Stability against breakup of a biexciton on an ionized donor with hole mass 12 and electron mass 1 in a plane

Five point charges move in a continuous plane, with H = Σ pᵢ²/2mᵢ + Σᵢ<ⱼ qᵢqⱼ/rᵢⱼ and ħ = 1. Particles 1 to 5 have charges +1, +1, +1, −1, −1 and masses ∞, 12, 12, 1, 1. E is the bottom of the spectrum, with identical particles symmetric in space. Labels such as 14 name groups of particles. Is there a bound state, and by how much?

All bounds are rounded outwards (lower ones down, upper ones up). Percentages come from the printed numbers and, except the first trial function's, are rounded down.

By the HVZ theorem the continuum starts at the lowest breakup into two fragments. A trial energy proves binding only against lower bounds on those. A fragment with no attraction counts as 0, and a pair with attraction −g/r and ν = 1/mᵢ + 1/mⱼ has −2g²/ν. Triples are bounded below by a verified local energy (Barta) or by their pairs, and quadruples by a splitting into triples. Upper bounds come from Gaussians or from their own breakups. Rounded outwards:
14, 15: g = 1, ν = 1, energy −2
24, 25, 34, 35: g = 1, ν = 13/12, energy [−1.8462, −1.8461]
124, 125, 134, 135: [−2.4583, −2.4371], at least 21% below its pair 14
145: [−2.2576, −2.2402], at least 12% below its pair 14
234, 235: [−2.2765, −2.2631], at least 22% below its pair 24
245, 345: [−2.0758, −2.0616], at least 11% below its pair 24
1234, 1235: [−3.4783, −2.4371]
1245, 1345: [−5.8941, −4.6406]
2345: [−5.3815, −4.3272]

The breakups, up to symmetry, are:
fragments | their charges | energy
1245 + 3 | 0, +1 | [−5.8941, −4.6406]
2345 + 1 | 0, +1 | [−5.3815, −4.3272]
124 + 35 | +1, 0 | [−4.3045, −4.2832]
234 + 15 | +1, 0 | [−4.2765, −4.2631]
1234 + 5 | +2, −1 | [−3.4783, −2.4371]
145 + 23 | −1, +2 | [−2.2576, −2.2402]
245 + 13 | −1, +2 | [−2.0758, −2.0616]
123 + 45 | +3, −2 | 0
The threshold is in [−5.8941, −4.6406].

A first trial function is exp(−Σ aᵢⱼrᵢⱼ²), with a₁₄ = a₁₅ = 0.011, a₂₄ = a₂₅ = a₃₄ = a₃₅ = 0.57 and the rest zero. Its kinetic energy is Σaν ≈ (2 × 0.011 × 1 + 4 × 0.57 × 13/12) ≈ 2.49. Each ⟨1/r⟩ is √(2π/Ω), where Ω is the pair's resistance in a network of conductances aᵢⱼ: Ω₁₂ = Ω₁₃ = 46.33, Ω₁₄ = Ω₁₅ = 45.89, Ω₂₃ = 1.754, Ω₂₄ = Ω₂₅ = Ω₃₄ = Ω₃₅ = 1.312, Ω₄₅ = 1.738. The potential energy is 2 × 0.3683 − 2 × 0.3700 + 1.893 − 4 × 2.188 + 1.901 ≈ −4.96. The total, about −2.47, is 58% short of −5.8941.

Sums of such Gaussians, symmetrized and with every aᵢⱼ locally optimized as a random search adds terms, under a growing cap on their widths, give in ball arithmetic the upper bounds U. Margins are relative, and rounded down.
Gaussians | U | margin below −5.8941 | below −4.6406 (no proof) | seconds
1 | −3.39 | −42.5% | −27.0% | 0.05
4 | −4.66 | −21.0% | 0.418% | 0.2
12 | −5.19 | −12.0% | 11.8% | 0.7
35 | −5.3502 | −9.23% | 15.2% | 2.1
100 | −5.3851 | −8.64% | 16.0% | 7.1
300 | −5.3910 | −8.54% | 16.1% | 41

The best U is 0.75 below the fragments' own upper bound, but two upper bounds prove nothing. Binding stays unproved until 1245 + 3 can be shown to lie above −5.3910. A separate splitting of H into triples gives E ≥ −8.908, so the binding energy is at most 4.27.

In the last trial state (⟨1/r⟩ is rounded so as to raise the energy, and ⟨r⟩ is uncertified):
pairs | qᵢqⱼ | ⟨1/r⟩ | ⟨r⟩ | ⟨r⟩ of the pair alone
12, 13 | +1 | 1.8365 | 0.654 | –
14, 15 | −1 | 3.3337 | 0.558 | 0.500
23 | +1 | 1.5301 | 0.823 | –
24, 25, 34, 35 | −1 | 2.8399 | 0.653 | 0.542
45 | +1 | 2.0420 | 0.758 | –